Classical Heisenberg spins on the strained honeycomb lattice, with J₁, J₂, J₃, J₄ and J₅

The infinite strained honeycomb lattice has sites (0,0), (0,2), repeated with periods (1,3) and (−1,3), with metric R² = 4x² + y². Each site has a classical unit vector S in three dimensions, and H = Σ J Sᵢ·Sⱼ, counting each pair once, with couplings labelled by symmetry class.

class | R² | example | pairs per site
1 | 4 | (0,0) to (0,2) | 1/2
2 | 5 | (1,−1) to (0,0) | 1
3 | 13 | (0,0) to (1,3) | 2
4 | 16 | (0,0) to (2,0) | 1
5 | 20 | (0,0) to (2,2) | 1

Bound the ground-state energy per site, E₀, for (J₁, J₂, J₃, J₄, J₅) = (3, −2, −1, 1, −1), (12, 9, 4, 3, 1), (20, 13, −6, 8, 6) and (6, 3, 1, −2, 2).

Decimal bounds are rounded outwards (lower ones down, upper ones up). Gaps come from the printed bounds.

The Luttinger–Tisza method relaxes |S| = 1 on every site to ⟨|S|²⟩ = 1 on average. The energy is then a quadratic form in Fourier modes, so E₀ ≥ min λ(k), where λ is the lowest eigenvalue of Λ = ½ Σ J e^(ik·r), summed over the separations r from one sublattice to another. Here k·r = ux + vy, and the sublattices are those of (0,0) and (0,2). The nonzero upper entries are
Λ₁₁ = Λ₂₂ = 2J₃ cos u cos 3v + J₄ cos 2u
Λ₁₂ = (1/2)J₁ e^(2iv) + (1/2)J₂(e^(i(u−v)) + e^(i(−u−v))) + (1/2)J₅(e^(i(2u+2v)) + e^(i(−2u+2v)))

Symmetric points of the zone, with some exact eigenvalues, are:
k₁ = (0°, 0°): (4J₃ + 2J₄ − J₁ − 2J₂ − 2J₅)/2, (J₁ + 2J₂ + 4J₃ + 2J₄ + 2J₅)/2
k₂ = (0°, 60°): (2J₂ + 2J₄ − J₁ − 4J₃ − 2J₅)/2, (J₁ − 2J₂ − 4J₃ + 2J₄ + 2J₅)/2
k₃ = (90°, 30°): (J₁ − 2J₄ − 2J₅)/2, (2J₅ − J₁ − 2J₄)/2

For (3, −2, −1, 1, −1), in terms of each class's mean C = ⟨Sᵢ·Sⱼ⟩, the energy per site is E = (3/2)C₁ − 2C₂ − 2C₃ + C₄ − C₅ ≥ −15/2. A squared sum of the spins a, b, c, … of a cluster is never negative, and averaging it over the cluster's symmetry images constrains these means. Brackets give the classes of its pairs. Elaborate squares can do better than simple ones, but are listed only where they match the best bound from λ.
On the 4-site cluster a (−1,−1), b (1,−1), c (0,0), d (0,2) [cd in class 1; ac, bc in 2; ad, bd in 3; ab in 4], ⟨|c + d − a − b|²⟩ = 4 + 2C₁ − 4C₂ − 4C₃ + 2C₄, so L₁ = 2 + C₁ − 2C₂ − 2C₃ + C₄ ≥ 0. So E + 7/2 = L₁ + (1/2)(1 + C₁) + (1 − C₅) ≥ 0.
In floating point, λ = −5/2, 1/2, −7/2 at the symmetric points. The least found is −7/2, at k₃.
Coplanar spins at azimuth k·r + φ on the site at r (one φ for each sublattice), with k = (90°, 0°), φ = (0°, 180°), all at polar angle 90° (as whenever none is given), have C = (−1, 0, 0, −1, 1) and E = −7/2. So E₀ = −7/2. Relative to the size of the upper bound, the gaps were 114% (bonds) and 0 (squares). The lower bound used only ⟨|S|²⟩ = 1, so it holds for every mode. The uniform mode has eigenvalue −5/2, so at magnetization M, E ≥ −7/2 + M², and a field h ≥ 2, which adds −hM, saturates the spins.

For (12, 9, 4, 3, 1), E = 6C₁ + 9C₂ + 8C₃ + 3C₄ + C₅ ≥ −27.
On the triangle a (1,−1), b (0,0), c (0,2) [bc in 1; ab in 2; ac in 3], L₂ = ⟨|a + b + c|²⟩ = 3 + 2C₁ + 2C₂ + 2C₃ ≥ 0.
On the sites of L₁, L₃ = ⟨|a + b + 2c + d|²⟩ = 7 + 4C₁ + 8C₂ + 4C₃ + 2C₄ ≥ 0.
On a (1,−1), b (0,0), c (2,0), d (0,2), e (2,2) [bd, ce in 1; ab, ac in 2; ad, ae in 3; bc, de in 4; be, cd in 5], ⟨|2a + b + c + d + e|²⟩ = 8 + 4C₁ + 8C₂ + 8C₃ + 4C₄ + 4C₅, so L₄ = 2 + C₁ + 2C₂ + 2C₃ + C₄ + C₅ ≥ 0.
On the sites of L₁, ⟨|a + b + c + d|²⟩ = 4 + 2C₁ + 4C₂ + 4C₃ + 2C₄, so L₅ = 2 + C₁ + 2C₂ + 2C₃ + C₄ ≥ 0.
On the sites of L₄, L₆ = ⟨|a + b + c + d + e|²⟩ = 5 + 4C₁ + 4C₂ + 4C₃ + 4C₄ + 4C₅ ≥ 0. So E + 81/8 = (5/4)L₂ + (1/4)L₃ + (1/2)L₄ + (3/2)L₅ + (1/8)L₆ ≥ 0.
Here λ = −5, −7, −8 at the symmetric points. The least found is −9.2138, at k = (22°, 40.3°). A grid of N steps along each reciprocal period misses at most B(2π/N)²/8, where B sums bounds on Λ's second derivatives in those phases. With B = 203/9, the grids N = 8, 64, 8192 (refined only where needed, in interval arithmetic) have the least λ = −9.1593, −9.2129, −9.2138, and so prove E₀ ≥ −10.9, −9.241, −9.2139.
Coplanar spins with k = (22°, 40.3°), φ = (0°, 170.6°) have C = (−0.3223, −0.5997, −0.4761, 0.7193, −0.2318) and E ≤ −9.2138. So −9.2139 ≤ E₀ ≤ −9.2138. The gaps were 193% (bonds), 9.9% (squares) and 0.0011% (Luttinger–Tisza, all from the grid and rounding).

For (20, 13, −6, 8, 6), E = 10C₁ + 13C₂ − 12C₃ + 8C₄ + 6C₅ ≥ −49.
On (1,−1), (0,0), (2,0) [ab, ac in 2; bc in 4], ⟨|2a + b + c|²⟩ = 6 + 8C₂ + 2C₄, so L₇ = 3 + 4C₂ + C₄ ≥ 0.
On (0,0), (2,0), (0,2) [ac in 1; ab in 4; bc in 5], ⟨|a + b + 2c|²⟩ = 6 + 4C₁ + 2C₄ + 4C₅, so L₈ = 3 + 2C₁ + C₄ + 2C₅ ≥ 0.
On (0,0), (2,0), (1,3) [ac, bc in 3; ab in 4], ⟨|2c − a − b|²⟩ = 6 − 8C₃ + 2C₄, so L₉ = 3 − 4C₃ + C₄ ≥ 0. So E + 33 = (13/4)L₇ + 3L₈ + (7/4)L₉ + 4(1 + C₁) + 5(1 − C₃) ≥ 0.
Here λ = −33, 17, −12 at the symmetric points. The least found is −33, at k₁.
Collinear spins with k = (0°, 0°), φ = (0°, 180°) have C = (−1, −1, 1, 1, −1) and E = −33. So E₀ = −33. The gaps were 48% (bonds) and 0 (squares).

For (6, 3, 1, −2, 2), E = 3C₁ + 3C₂ + 2C₃ − 2C₄ + 2C₅ ≥ −12.
On the sites of L₂, ⟨|a + 2b + c|²⟩ = 6 + 4C₁ + 4C₂ + 2C₃, so L₁₀ = 3 + 2C₁ + 2C₂ + C₃ ≥ 0.
On a (1,−1), b (0,0), c (2,0), d (0,2) [bd in 1; ab, ac in 2; ad in 3; bc in 4; cd in 5], L₁₁ = ⟨|a + b + c + 2d|²⟩ = 7 + 4C₁ + 4C₂ + 4C₃ + 2C₄ + 4C₅ ≥ 0. So E + 33/4 = L₁₀ + (1/4)L₁₁ + (5/2)(1 − C₄) + (1 + C₅) ≥ 0.
Here λ = −8, −6, 1 at the symmetric points. The least found is −8.0167, at k = (0°, 14°). With B = 115/9, the grids N = 8, 64, 8192 have the least λ = −8.0163, −8.0164, −8.01667, and so prove E₀ ≥ −9.01, −8.032, −8.0167.
Coplanar spins with k = (0°, 14°), φ = (0°, 167.5°) have C = (−0.96363, −0.89493, 0.74314, 1, −0.96363) and E ≤ −8.0166. So −8.0167 ≤ E₀ ≤ −8.0166. The gaps were 50% (bonds), 2.9% (squares) and 0.0012% (Luttinger–Tisza, all from the grid and rounding).